Random springs in a harmonic ideal hexagonal close-packed lattice: the zero-point energy

Atoms of mass 1 on an infinite ideal hexagonal close-packed lattice move in three dimensions. A spring along the unit vector d costs ½K(d·(x_i − x_j))², with K = 1 to first neighbours (6 springs per atom). Independently, with probability 1/2, each spring has its stiffness multiplied by 4.
Bound the quantum ground-state energy per atom, e, with ħ = 1.

Bounds and ranges, including those in percent, are rounded outwards (lower ends down, upper ends up). Gaps and other percentages come from the printed bounds.

Let ξ = 1 or 4 be the factor on a spring's stiffness, so that ξ_k = ⟨ξᵏ⟩ = 5/2, 17/2, 65/2, 257/2. With D the force-constant matrix in mass-weighted coordinates, e = ½ tr √D per atom. This is 2.8924 to 2.8930 if every ξ = 1, and 5.7848 to 5.7860 if every ξ = 4. It is jointly concave in the ξ's and, as a trace norm, jointly convex in their square roots. By Jensen's inequality, the uniform crystal with ξ = 5/2 gives e ≤ 4.575, and that with ξ = 9/4 = ⟨√ξ⟩² gives e ≥ 4.338. The latter is also the energy of two pure domains, up to rounding.

At most μ₀ = 3 modes per atom can have ω > 0. The moments μ_k = tr Dᵏ per atom are sums over closed walks on the springs. Staying on one has the weight K(1/m_i + 1/m_j), and stepping to another at the same atom ±K/m times the cosine of their angle. Using one spring j times brings a factor ξ_j:
μ₁ = 12ξ₁ = 30
μ₂ = 24ξ₂ + 36ξ₁² = 429
μ₃ = 48ξ₃ + 216ξ₁ξ₂ + 78ξ₁³ = 29475/4
μ₄ = 96ξ₄ + 576ξ₁ξ₃ + (2746/9)ξ₂² + (9196/9)ξ₁²ξ₂ + (1967/18)ξ₁⁴ = 13414165/96

Now 2e sums ω over the modes, and μ_k sums ω²ᵏ. By Hölder's inequality, e ≤ ½√(μ₀μ₁) ≤ 4.7435 and e ≥ ½√(μ₁³/μ₂) ≥ 3.9666. Polynomials that are nonnegative for ω ≥ 0 and have no odd power beyond ω, summed over the modes, do better:
(ω − 2)²(ω − 4)²(ω² + 12ω + 44) = ω⁶ − 48ω⁴ + 1200ω² − 3456ω + 2816 ≥ 0, so 6912e ≤ 2816μ₀ + 1200μ₁ − 48μ₂ + μ₃, or e ≤ 4.5175.
ω(ω − 3)²(ω − 5)²(79ω³ + 1264ω² + 7201ω + 15360) = 79ω⁸ − 5597ω⁶ + 145549ω⁴ − 2066175ω² + 3456000ω ≥ 0, so 6912000e ≥ 2066175μ₁ − 145549μ₂ + 5597μ₃ − 79μ₄, or e ≥ 4.3039.

Such polynomials with n double roots need the moments up to μ_2n, and the best roots are Gauss nodes. The moments are exact, from an expansion in the fluctuations of ξ with the listed number of terms.
n | μ_2n/μ_(2n−1) | terms | e ≥ | e ≤ | gap/upper bound | seconds from n − 1 to n
2 | 19.0 | 7812 | 4.338 | 4.503 | 3.7% | 0.02
3 | 20.9 | 170028 | 4.423 | 4.476 | 1.2% | 0.5
4 | 22.0 | 3537604 | 4.4479 | 4.4694 | 0.48% | 18
In all, 4.4479 ≤ e ≤ 4.4694.

The random mixture lies 2.4% to 3.1% above two pure domains. At other probabilities, with n = 3:
probability | μ₁ | μ₂ | e ≥ | e ≤ | excess over domains
0.1 | 15.6 | 120.84 | 3.189 | 3.237 | 0.2% to 1.8%
0.25 | 21 | 224.25 | 3.667 | 3.722 | 1.4% to 3.0%
0.75 | 39 | 674.25 | 5.123 | 5.164 | 1.1% to 2.1%
0.9 | 44.4 | 840.84 | 5.514 | 5.548 | 0.3% to 1.0%